Order of two Bloch levels at K in a hexagonal lattice with space group P3̄1m

A particle in the infinite continuum has H = −∇² + V, with

V = 0.2 C₁ − 0.1 C₂
C₁ = cos x + cos y + cos(x − y)
C₂ = cos(2x − y + z) + cos(x − 2y − z) + cos(x + y − z)

The coordinates are the phases bᵢ·r of the cell's reciprocal basis, so ∇² = ∂x² + ∂x∂y + ∂y² + 0.5∂z², with energies in units of ħ²b₁²/2m. Reciprocal vectors G = (h, j, l) have integer entries, and |G|² = h² + hj + j² + 0.5l².

At Bloch vectors ±k, with k = (1/3, 1/3, 0), sector A is odd under (x, y, z) → (−x, −x + y, z) and (x, x − y, −z). Sector B is even under (−x, −x + y, z), and odd under (−x + y, y, −z). Bound their lowest levels, E_A and E_B, and Δ = E_B − E_A.

Bounds are rounded outwards (lower ones down, upper ones up), and each term in a sum's upper bound is rounded up. Percentages, and bounds on Δ for this V, come from the printed numbers.

Term by term V ≥ −(0.2×3 + 0.1×3) = −0.9, and subdividing the cell proves V ≥ v = −0.601.

Sector A has symmetrized waves of kinetic energy 1/3, 5/6, 5/6, …, of which ten are needed.

function | kinetic energy t | mean square
f₁ = cos(2x/3 − y/3) − cos(x/3 + y/3) | 1/3 | 1
f₂ = cos(4x/3 − 2y/3) − cos(2x/3 + 2y/3) | 4/3 | 1
f₃ = cos(4x/3 − 2y/3 + z) − cos(2x/3 + 2y/3 − z) | 11/6 | 1
f₄ = cos(5x/3 − y/3) − cos(4x/3 + y/3) | 7/3 | 1
f₅ = cos(5x/3 − 4y/3) − cos(x/3 + 4y/3) | 7/3 | 1
f₆ = cos(5x/3 − 4y/3 + z) − cos(x/3 + 4y/3 − z) | 17/6 | 1
f₇ = cos(4x/3 − 5y/3 − z) − cos(x/3 − 5y/3 − z) | 17/6 | 1
f₈ = cos(7x/3 − 2y/3 + z) − cos(5x/3 + 2y/3 − z) | 29/6 | 1
f₉ = cos(5x/3 − 7y/3 − z) − cos(2x/3 − 7y/3 − z) | 29/6 | 1
f₁₀ = cos(8x/3 − 4y/3 + z) − cos(4x/3 + 4y/3 − z) | 35/6 | 1

C₁f₁ = −(1/2) f₁ − (1/2) f₂ + (1/2) f₄ + (1/2) f₅
C₂f₁ = (1/2) f₃ − (1/2) f₆ − (1/2) f₇ − (1/2) f₈ + (1/2) f₉ + (1/2) f₁₀
Vf₁ = −0.1 f₁ − 0.1 f₂ − 0.05 f₃ + 0.1 f₄ + 0.1 f₅ + 0.05 f₆ + 0.05 f₇ + 0.05 f₈ − 0.05 f₉ − 0.05 f₁₀

So f₁ has energy θ = 1/3 − 0.1 = 7/30, and squared couplings (after normalization) w₂ = 0.1² = 0.01, w₃ = 0.05² = 0.0025, w₄ = 0.1² = 0.01, w₅ = 0.1² = 0.01, w₆ = 0.05² = 0.0025, w₇ = 0.05² = 0.0025, w₈ = 0.05² = 0.0025, w₉ = 0.05² = 0.0025 and w₁₀ = 0.05² = 0.0025. W = V − v is nonnegative with mean 0.501 in f₁, so Cauchy–Schwarz gives W ≥ |Wf₁⟩⟨Wf₁|/⟨f₁, Wf₁⟩ (Aronszajn). This rank-one term lifts the lowest level of −∇² + v from −803/3000 to at least E, for any E between that and the next level, 697/3000, at which Σ w/(t + v − E) ≤ 0.501²/(E + 803/3000) − 0.501. At E = 0.197 the left side is 0.01/(803/1500) + 0.0025/(1553/1500) + 0.02/(2303/1500) + 0.005/(3053/1500) + 0.005/(6053/1500) + 0.0025/(7553/1500) ≤ 0.0187 + 0.0025 + 0.0131 + 0.0025 + 0.0013 + 0.0005 = 0.0386 and the right is at least 0.0391, so E_A ≥ 0.197. V averages 0 in f₂, so f₁ + u f₂ has energy (7/30 − 0.2 u + (4/3) u²)/(1 + u²), and u = 0.09 gives E_A ≤ 0.225.

Sector B starts at t = 1/3, 5/6, 5/6, …, of which seven are needed.

function | t | mean square
g₁ = sin(2x/3 − y/3) − sin(x/3 − 2y/3) − sin(x/3 + y/3) | 1/3 | 3/2
g₂ = sin(4x/3 − 2y/3) − sin(2x/3 − 4y/3) − sin(2x/3 + 2y/3) | 4/3 | 3/2
g₃ = sin(4x/3 − 2y/3 + z) − sin(2x/3 − 4y/3 − z) − sin(2x/3 + 2y/3 − z) | 11/6 | 3/2
g₄ = sin(5x/3 − 4y/3) + sin(5x/3 − y/3) − sin(4x/3 − 5y/3) − sin(4x/3 + y/3) − sin(x/3 − 5y/3) − sin(x/3 + 4y/3) | 7/3 | 3
g₅ = sin(5x/3 − 4y/3 + z) + sin(5x/3 − y/3 + z) − sin(4x/3 − 5y/3 − z) − sin(4x/3 + y/3 − z) − sin(x/3 − 5y/3 − z) − sin(x/3 + 4y/3 − z) | 17/6 | 3
g₆ = sin(7x/3 − 5y/3 + z) + sin(7x/3 − 2y/3 + z) − sin(5x/3 − 7y/3 − z) − sin(5x/3 + 2y/3 − z) − sin(2x/3 − 7y/3 − z) − sin(2x/3 + 5y/3 − z) | 29/6 | 3
g₇ = sin(8x/3 − 4y/3 + z) − sin(4x/3 − 8y/3 − z) − sin(4x/3 + 4y/3 − z) | 35/6 | 3/2

C₁g₁ = g₁ − g₂ + (1/2) g₄
C₂g₁ = −(1/2) g₃ + (1/2) g₅ − (1/2) g₆ + (1/2) g₇
Vg₁ = 0.2 g₁ − 0.2 g₂ + 0.05 g₃ + 0.1 g₄ − 0.05 g₅ + 0.05 g₆ − 0.05 g₇

Here θ = 1/3 + 0.2 = 8/15, and w₂ = 0.2² = 0.04, w₃ = 0.05² = 0.0025, w₄ = 0.1²×2 = 0.02, w₅ = 0.05²×2 = 0.005, w₆ = 0.05²×2 = 0.005 and w₇ = 0.05² = 0.0025. Now W has mean 0.801, and E = 0.23 lies between −803/3000 and 697/3000. The sum is 0.04/(1507/3000) + 0.0025/(3007/3000) + 0.02/(4507/3000) + 0.005/(6007/3000) + 0.005/(12007/3000) + 0.0025/(15007/3000) ≤ 0.080 + 0.003 + 0.014 + 0.003 + 0.002 + 0.001 = 0.103, against 0.801²/(1493/3000) − 0.801 ≥ 0.488, so E_B ≥ 0.23. V averages 0 in g₂, so g₁ + u g₂ has energy (8/15 − 0.4 u + (4/3) u²)/(1 + u²), and u = 0.24 gives E_B ≤ 0.49.

So far 0.005 ≤ Δ ≤ 0.293, which already puts A lower. Now let P project on a sector's n functions of least kinetic energy, listed above or not. Ritz's upper bound ignores the rest. Schur's lower bound keeps the couplings to them, but lowers V to −0.601 among them. Aronszajn's lowers W = V + 0.601 ≥ 0 to WP(PWP)⁻¹PW, and also bounds the second level, which Temple's inequality needs.

sector | n | Ritz (upper) | Schur | Aronszajn | Temple | (upper − best lower)/splitting | time
A | 1 | 0.234 | 0.195 | 0.197 | no bound | 14% | 4 ms
A | 3 | 0.234 | 0.194 | 0.197 | 0.132 | 14% | 4 ms
A | 11 | 0.2145 | 0.2099 | 0.2100 | 0.1872 | 1.7% | 4 ms
A | 28 | 0.2124 | 0.2104 | 0.2105 | 0.1958 | 0.72% | 6 ms
A | 62 | 0.2107009 | 0.2106911 | 0.2106912 | 0.2105282 | 0.0037% | 13 ms
A | 138 | 0.21069188 | 0.21069179 | 0.21069179 | 0.21068937 | 3.4×10⁻⁵% | 38 ms
B | 1 | 0.54 | 0.23 | 0.23 | no bound | 118% | 4 ms
B | 3 | 0.54 | 0.39 | 0.40 | 0.30 | 53% | 4 ms
B | 9 | 0.4782 | 0.4729 | 0.4730 | 0.4503 | 2.0% | 5 ms
B | 20 | 0.47468 | 0.47414 | 0.47414 | 0.46928 | 0.20% | 5 ms
B | 46 | 0.4741983 | 0.4741940 | 0.4741940 | 0.4741177 | 0.0016% | 8 ms

Hence 0.26350212 ≤ Δ ≤ 0.26350651, and A is lower. Among all the levels at this k (uncertified), E_A is shared by bands 1 and 2 and E_B is band 3.

First-order perturbation theory gives Δ = 0.3. Second order gives 7/30 − 0.01/1 − 0.0025/1.5 − 0.02/2 − 0.005/2.5 − 0.005/4.5 − 0.0025/5.5 ≈ 0.2081 for A, which is provably too low, by about 0.98% of |Δ|. For B it gives 8/15 − 0.04/1 − 0.0025/1.5 − 0.02/2 − 0.005/2.5 − 0.005/4.5 − 0.0025/5.5 ≈ 0.4781, which is provably too high, by about 1.5% of |Δ|.

With λV in place of V, the two unrounded second-order sums predict Δ ≈ 0.3 λ − 0.03 λ².

λ | predicted | certified Δ
−1 | −0.330 | [−0.323, −0.322]
0.25 | 0.0731 | [0.0730, 0.0731]
0.5 | 0.143 | [0.141, 0.142]
1 | 0.270 | [0.263, 0.264]
2 | 0.480 | [0.444, 0.445]
4 | 0.720 | [0.668, 0.669]